A lower bound worked in full for isocyanoallene (C₄H₃N), (4e, 4o)

The model geometry is Cs, with these bond lengths in Å: C1–C2 1.29; C2–C3 1.30; C3–N 1.36; C4–N 1.17; C1–H1, C1–H2 1.08; C3–H3 1.09. Angles: C1–C2–C3 180°, C3–N–C4 180°, N–C3–C2 123°, H3–C3–C2 123°, H1–C1–C2 122°. Dihedrals: N–C3–C1–H1 −90°, H3–C3–C1–H1 90°. H is the Coulomb Hamiltonian of 4 electrons in the 4 natural orbitals of a ¹A′ CASSCF/cc-pVDZ solution, with 15 inner orbitals (13 a′, 2 a″) kept full.

Orbitals (Cs labels; main atomic weights):
1 (a′): σ(C2–C3); C3 2p 35%, C2 2p 32%, C2 2s 18%
2 (a″): π(C2–C3); C3 2p 51%, C2 2p 45%
3 (a″): π*(C2–C3); C2 2p 50%, C3 2p 43%
4 (a′): σ*(C2–C3); C2 2s 33%, C3 2s 26%, C3 2p 22%

With E_pq = Σ_σ a†_pσ a_qσ, and leaving out the constant energy of the nuclei and inner orbitals, H = Σ h_pq E_pq + ½ Σ (pq|rs)(E_pq E_rs − δ_qr E_ps). The integrals below, rounded to whole millihartrees (mEh), define this finite model, whose lower bounds say nothing about the continuum. Those not related to them by permutation symmetry are zero.
h₁₁ = −2628, h₂₂ = −1874, h₃₃ = −1581, h₄₄ = −1364, h₁₄ = −15, h₂₃ = 3
(11|11) = 755, (22|22) = 464, (33|33) = 519, (44|44) = 696, (11|22) = 527, (11|33) = 534, (11|44) = 698, (22|33) = 477, (22|44) = 524, (33|44) = 554
(12|12) = 64, (13|13) = 23, (14|14) = 149, (23|23) = 141, (24|24) = 39, (34|34) = 62
(11|14) = 1, (11|23) = 7, (12|13) = 7, (12|34) = −57, (13|24) = −30, (13|34) = −7, (14|22) = 8, (14|23) = −115, (14|33) = −4, (14|44) = 13, (22|23) = −8, (23|33) = 4, (23|44) = −3, (24|34) = 1

Enclose its lowest singlet energy E by a trial state and a certificate short enough to check.

Energy bounds are rounded outwards (lower ones down, upper ones up), and floors on eigenvalues and the certificate's constant are rounded down. Gaps come from the printed energies.

The determinant Φ with occupations |2200⟩ has E₀ = 2h₁₁ + 2h₂₂ + (11|11) + (22|22) + 4(11|22) − 2(12|12) = −5805. These orthogonal functions have its spin:
E₃₂²Φ/2, with coupling to Φ (23|23) = 141, lies −2h₂₂ + 2h₃₃ − (22|22) + (33|33) − 4(11|22) + 4(11|33) + 2(12|12) − 2(13|13) = 751 above it
E₃₂E₄₁Φ, with squared norm 4 and coupling to Φ −2(13|24) + 4(14|23) = −400
E₄₁²Φ/2, with coupling to Φ (14|14) = 149
On Φ and these, H − E₀ has the lower triangle [0; 141, 751; −400, −346, 7472; 149, 0, −346, 2507]. The coefficients 1, −0.16, 0.04, −0.05 give E ≤ −5805 − 48.7589/1.0345 ≤ −5852.13. Full CI, which is numerically exact, gives E ≤ −5856.847, so the correlation energy E₀ − E is 51.847 mEh.

On 4 electrons, H is a sum over pairs of K = (h + h′)/3 + v, where h and h′ act on the pair's two electrons and v is their repulsion. A singlet has on average 3 singlet and 3 triplet pairs. Each costs at least K's lowest eigenvalue for its spin (the D condition). The normalized pair 11 has 2×(−2628)/3 + 755 = −997.0, and 12 has (−2628 − 1874)/3 + 527 ± 64. Here are K's blocks, as rounded lower triangles, each with a floor on its eigenvalues that was proved by exact elimination.
Singlet 11, 14, 22, 23, 33, 44: [−997.0; −5.7, −483.7; 64.0, 0, −785.3; 9.9, −87.0, −9.9, −533.7; 23.0, −9.9, 141.0, 7.1, −535.0; 149.0, 11.3, 39.0, 1.4, 62.0, −213.3] ≥ −1038.2
Singlet 12, 13, 24, 34: [−909.7; 15.0, −846.0; 3.0, −172.0, −516.3; −145.0, −16.0, −1.0, −365.7] ≥ −949.9
Triplet 12, 13, 24, 34: [−1037.7; 1.0, −892.0; −3.0, 58.0, −594.3; 85.0, 2.0, −3.0, −489.7] ≥ −1050.7
Triplet 14, 23: [−781.7; −27.0, −815.7] ≥ −830.7
So E ≥ −3×1038.2 − 3×1050.7 = −6266.7, a gap of 791% of the correlation energy.

Holes give the Q condition. The full shell has the Fock elements F₁₁ = −2628 + 755 + 2×527 − 64 + 2×534 − 23 + 2×698 − 149 = 1409, F₂₂ = −1874 + 464 + 2×527 − 64 + 2×477 − 141 + 2×524 − 39 = 1402, F₃₃ = −1581 + 519 + 2×534 − 23 + 2×477 − 141 + 2×554 − 62 = 1842, F₄₄ = −1364 + 696 + 2×698 − 149 + 2×524 − 39 + 2×554 − 62 = 2634, F₁₄ = 14 and F₂₃ = −1, and the energy tr(h + F) = −160. Its 4 holes have −F for h and the same repulsion, and form 3 singlet and 3 triplet pairs.
Singlet 11, 14, 22, 23, 33, 44: [−184.3; −5.2, −500.7; 64.0, 0, −470.7; 9.9, −87.0, −10.8, −463.3; 23.0, −9.9, 141.0, 6.1, −709.0; 149.0, 11.8, 39.0, 1.4, 62.0, −1060.0] ≥ −1093.7
Singlet 12, 13, 24, 34: [−346.0; 14.3, −526.7; 3.3, −172.0, −782.3; −145.0, −15.7, −1.7, −876.0] ≥ −914.1
Triplet 12, 13, 24, 34: [−474.0; 0.3, −572.7; −3.3, 58.0, −860.3; 85.0, 1.7, −3.7, −1000.0] ≥ −1013.5
Triplet 14, 23: [−798.7; −27.0, −745.3] ≥ −810.0
So E ≥ −160 − 3×1093.7 − 3×1013.5 = −6481.6, a gap of 1205%.

Subtracting squares first does better. Let γ_pq = ⟨E_pq⟩ and Γ_pq,rs = Σ_στ ⟨a†_pσ a†_qτ a_sτ a_rσ⟩ = Γ_qp,sr = Γ_rs,pq in a real state, so that ⟨H⟩ = Σ h_pq γ_pq + ½ Σ (pr|qs) Γ_pq,rs. ‖B‖² is ⟨B†B⟩ summed over any spin components, P†_pq = a†_p↑a†_q↓ + a†_q↑a†_p↓ (one term if p = q), and T†_pq creates a normalized triplet pair.
s₁ = ‖T†₁₄‖² = 3 − 1.5γ₁₁ − 1.5γ₄₄ + 0.5Γ₁₄,₁₄ − 0.5Γ₁₄,₄₁
s₂ = ‖E₁₄ − 0.31E₂₃ − 0.15E₃₂ + 0.1E₄₁‖² = 0.01γ₁₁ + 0.0225γ₂₂ + 0.0961γ₃₃ + γ₄₄ + 1.01Γ₁₄,₄₁ + 0.1186Γ₂₃,₃₂ + 0.2Γ₁₁,₄₄ − 0.362Γ₁₂,₄₃ − 0.65Γ₁₃,₄₂ + 0.093Γ₂₂,₃₃
s₃ = ‖P†₁₂ + 0.16P†₁₃ − 0.1P†₃₄‖² = 2.0712 − 1.0256γ₁₁ − γ₂₂ − 0.0356γ₃₃ − 0.01γ₄₄ + 0.032γ₁₄ − 0.32γ₂₃ + Γ₁₂,₁₂ + Γ₁₂,₂₁ + 0.0256Γ₁₃,₁₃ + 0.0256Γ₁₃,₃₁ + 0.01Γ₃₄,₃₄ + 0.01Γ₃₄,₄₃ + 0.32Γ₁₂,₁₃ + 0.32Γ₁₂,₃₁ − 0.2Γ₁₂,₃₄ − 0.2Γ₁₂,₄₃ − 0.032Γ₁₃,₃₄ − 0.032Γ₁₃,₄₃
s₄ = ‖P†₁₁ + 0.25P†₂₂ + 0.08P†₄₄ + 0.06P†₃₃‖² = 1.0725 − γ₁₁ − 0.0625γ₂₂ − 0.0036γ₃₃ − 0.0064γ₄₄ + 0.5Γ₁₁,₁₁ + 0.03125Γ₂₂,₂₂ + 0.0018Γ₃₃,₃₃ + 0.0032Γ₄₄,₄₄ + 0.25Γ₁₁,₂₂ + 0.06Γ₁₁,₃₃ + 0.08Γ₁₁,₄₄ + 0.015Γ₂₂,₃₃ + 0.02Γ₂₂,₄₄ + 0.0048Γ₃₃,₄₄
s₅ = ‖P†₂₂ − 0.26P†₁₁ + 0.17P†₃₃ + 0.02P†₄₄‖² = 1.0969 − 0.0676γ₁₁ − γ₂₂ − 0.0289γ₃₃ − 0.0004γ₄₄ + 0.0338Γ₁₁,₁₁ + 0.5Γ₂₂,₂₂ + 0.01445Γ₃₃,₃₃ + 0.0002Γ₄₄,₄₄ − 0.26Γ₁₁,₂₂ − 0.0442Γ₁₁,₃₃ − 0.0052Γ₁₁,₄₄ + 0.17Γ₂₂,₃₃ + 0.02Γ₂₂,₄₄ + 0.0034Γ₃₃,₄₄
s₆ = ‖P†₁₃ − 0.16P†₁₂ + 0.01P†₃₄‖² = 2.0514 − 1.0256γ₁₁ − 0.0256γ₂₂ − 1.0001γ₃₃ − 0.0001γ₄₄ − 0.02γ₁₄ + 0.32γ₂₃ + 0.0256Γ₁₂,₁₂ + 0.0256Γ₁₂,₂₁ + Γ₁₃,₁₃ + Γ₁₃,₃₁ + 0.0001Γ₃₄,₃₄ + 0.0001Γ₃₄,₄₃ − 0.32Γ₁₂,₁₃ − 0.32Γ₁₂,₃₁ − 0.0032Γ₁₂,₃₄ − 0.0032Γ₁₂,₄₃ + 0.02Γ₁₃,₃₄ + 0.02Γ₁₃,₄₃
s₇ = ‖E₂₃ + 0.33E₁₄ + 0.14E₃₂ − 0.07E₄₁‖² = 0.0049γ₁₁ + 0.0196γ₂₂ + γ₃₃ + 0.1089γ₄₄ + 0.1138Γ₁₄,₄₁ + 1.0196Γ₂₃,₃₂ − 0.0462Γ₁₁,₄₄ − 0.0476Γ₁₂,₄₃ + 0.6404Γ₁₃,₄₂ + 0.28Γ₂₂,₃₃
s₈ = ‖P†₂₃ − 0.83P†₁₄ + 0.15P†₁₁ − 0.12P†₂₂‖² = 3.4147 − 0.7114γ₁₁ − 1.0144γ₂₂ − γ₃₃ − 0.6889γ₄₄ + 0.249γ₁₄ + 0.24γ₂₃ + 0.01125Γ₁₁,₁₁ + 0.6889Γ₁₄,₁₄ + 0.6889Γ₁₄,₄₁ + 0.0072Γ₂₂,₂₂ + Γ₂₃,₂₃ + Γ₂₃,₃₂ − 0.249Γ₁₁,₁₄ − 0.018Γ₁₁,₂₂ + 0.3Γ₁₁,₂₃ + 0.1992Γ₁₄,₂₂ − 1.66Γ₁₄,₂₃ − 1.66Γ₁₄,₃₂ − 0.24Γ₂₂,₂₃
s₉ = ‖P†₂₂ − 0.85P†₁₄ − 0.62P†₂₃ + 0.19P†₁₁‖² = 3.2499 − 0.7586γ₁₁ − 1.3844γ₂₂ − 0.3844γ₃₃ − 0.7225γ₄₄ + 0.323γ₁₄ + 1.24γ₂₃ + 0.01805Γ₁₁,₁₁ + 0.7225Γ₁₄,₁₄ + 0.7225Γ₁₄,₄₁ + 0.5Γ₂₂,₂₂ + 0.3844Γ₂₃,₂₃ + 0.3844Γ₂₃,₃₂ − 0.323Γ₁₁,₁₄ + 0.19Γ₁₁,₂₂ − 0.2356Γ₁₁,₂₃ − 1.7Γ₁₄,₂₂ + 1.054Γ₁₄,₂₃ + 1.054Γ₁₄,₃₂ − 1.24Γ₂₂,₂₃

In ⟨H⟩ − 225.6s₁ − 441.6s₂ − 134.1s₃ − 397s₄ − 144s₅ − 95s₆ − 139s₇ − 51s₈ − 4s₉, these coefficients change:
constant: −3×225.6 − 2.0712×134.1 − 1.0725×397 − 1.0969×144 − 2.0514×95 − 3.4147×51 − 3.2499×4 ≥ −1920.32
γ₁₁: −2628 + 1.5×225.6 − 0.01×441.6 + 1.0256×134.1 + 397 + 0.0676×144 + 1.0256×95 − 0.0049×139 + 0.7114×51 + 0.7586×4 ≈ −1613.68
γ₂₂: −1874 − 0.0225×441.6 + 134.1 + 0.0625×397 + 144 + 0.0256×95 − 0.0196×139 + 1.0144×51 + 1.3844×4 ≈ −1524.04
γ₃₃: −1581 − 0.0961×441.6 + 0.0356×134.1 + 0.0036×397 + 0.0289×144 + 1.0001×95 − 139 + 51 + 0.3844×4 ≈ −1604.53
γ₄₄: −1364 + 1.5×225.6 − 441.6 + 0.01×134.1 + 0.0064×397 + 0.0004×144 + 0.0001×95 − 0.1089×139 + 0.6889×51 + 0.7225×4 ≈ −1440.36
γ₁₄: −30 − 0.032×134.1 + 0.02×95 − 0.249×51 − 0.323×4 ≈ −46.38
γ₂₃: 6 + 0.32×134.1 − 0.32×95 − 0.24×51 − 1.24×4 ≈ 1.31
Γ₁₁,₁₁: 377.5 − 0.5×397 − 0.0338×144 − 0.01125×51 − 0.01805×4 ≈ 173.49
Γ₁₂,₁₂: 527 − 134.1 − 0.0256×95 ≈ 390.47
Γ₁₂,₂₁: 64 − 134.1 − 0.0256×95 ≈ −72.53
Γ₁₃,₁₃: 534 − 0.0256×134.1 − 95 ≈ 435.57
Γ₁₃,₃₁: 23 − 0.0256×134.1 − 95 ≈ −75.43
Γ₁₄,₁₄: 698 − 0.5×225.6 − 0.6889×51 − 0.7225×4 ≈ 547.18
Γ₁₄,₄₁: 149 + 0.5×225.6 − 1.01×441.6 − 0.1138×139 − 0.6889×51 − 0.7225×4 ≈ −238.06
Γ₂₂,₂₂: 232 − 0.03125×397 − 0.5×144 − 0.0072×51 − 0.5×4 ≈ 145.23
Γ₂₃,₂₃: 477 − 51 − 0.3844×4 ≈ 424.46
Γ₂₃,₃₂: 141 − 0.1186×441.6 − 1.0196×139 − 51 − 0.3844×4 ≈ −105.64
Γ₃₃,₃₃: 259.5 − 0.0018×397 − 0.01445×144 ≈ 256.7
Γ₃₄,₃₄: 554 − 0.01×134.1 − 0.0001×95 ≈ 552.65
Γ₃₄,₄₃: 62 − 0.01×134.1 − 0.0001×95 ≈ 60.65
Γ₄₄,₄₄: 348 − 0.0032×397 − 0.0002×144 ≈ 346.7
Γ₁₁,₁₄: 2 + 0.249×51 + 0.323×4 ≈ 15.99
Γ₁₁,₂₂: 64 − 0.25×397 + 0.26×144 + 0.018×51 − 0.19×4 ≈ 2.35
Γ₁₁,₂₃: 14 − 0.3×51 + 0.2356×4 ≈ −0.36
Γ₁₁,₃₃: 23 − 0.06×397 + 0.0442×144 ≈ 5.54
Γ₁₁,₄₄: 149 − 0.2×441.6 − 0.08×397 + 0.0052×144 + 0.0462×139 ≈ 36.09
Γ₁₂,₁₃: 14 − 0.32×134.1 + 0.32×95 ≈ 1.49
Γ₁₂,₃₁: 14 − 0.32×134.1 + 0.32×95 ≈ 1.49
Γ₁₂,₃₄: −60 + 0.2×134.1 + 0.0032×95 ≈ −32.88
Γ₁₂,₄₃: −230 + 0.362×441.6 + 0.2×134.1 + 0.0032×95 + 0.0476×139 ≈ −36.4
Γ₁₃,₃₄: −14 + 0.032×134.1 − 0.02×95 ≈ −11.61
Γ₁₃,₄₂: −230 + 0.65×441.6 − 0.6404×139 ≈ −31.98
Γ₁₃,₄₃: −8 + 0.032×134.1 − 0.02×95 ≈ −5.61
Γ₁₄,₂₂: −0.1992×51 + 1.7×4 ≈ −3.36
Γ₁₄,₂₃: −114 + 1.66×51 − 1.054×4 ≈ −33.56
Γ₁₄,₃₂: −60 + 1.66×51 − 1.054×4 ≈ 20.44
Γ₂₂,₂₃: −16 + 0.24×51 + 1.24×4 = 1.2
Γ₂₂,₃₃: 141 − 0.093×441.6 − 0.015×397 − 0.17×144 − 0.28×139 ≈ 30.58
Γ₂₂,₄₄: 39 − 0.02×397 − 0.02×144 = 28.18
Γ₃₃,₄₄: 62 − 0.0048×397 − 0.0034×144 ≈ 59.6
Sharing each, unrounded, among its equal moments gives new integrals, and a new K.
Singlet 11, 14, 22, 23, 33, 44: [−728.81; 0.37, −708.90; 2.35, −2.38, −725.58; −0.25, −6.56, 1.16, −724.03; 5.54, −9.90, 30.58, 5.97, −556.27; 36.09, 7.45, 28.18, 1.41, 59.60, −266.84] ≥ −731.69
Singlet 12, 13, 24, 34: [−727.97; 1.71, −712.60; 0.27, −72.99, −425.14; −34.64, −16.34, −1.78, −401.66] ≥ −731.61
Triplet 12, 13, 24, 34: [−582.91; 0.22, −561.74; −0.27, −41.01, −503.14; 1.76, 4.73, −3.78, −522.96] ≥ −582.97
Triplet 14, 23: [−232.78; −27.00, −512.76] ≥ −515.34
So E ≥ −1920.32 − 3×731.69 − 3×582.97 = −5864.30, a gap of 14%, and with the short trial state −5864.30 ≤ E ≤ −5852.13.

What each square buys, with the weights optimized afresh each time:
square | E ≥ with those up to it | E ≥ with all but it
s₁ | −6108 | −6005.8
s₂ | −6045.0 | −5967.8
s₃ | −5999.6 | −5991.5
s₄ | −5889.1 | −5996.7
s₅ | −5883.9 | −5883.9
s₆ | −5872.6 | −5877.9
s₇ | −5868.7 | −5871.4
s₈ | −5866.3 | −5867.4
s₉ | −5864.0 | −5866.3

A semidefinite program over all squares of aa, a†a† and a†a (DQG) certifies −5857.963 (a gap of 2.2%, in 0.02 s). Adding T1 and T2′, the sums of two squares of cubic operators whose three-electron terms cancel, gives −5856.850 (a gap of 0.0058%, in 0.05 s).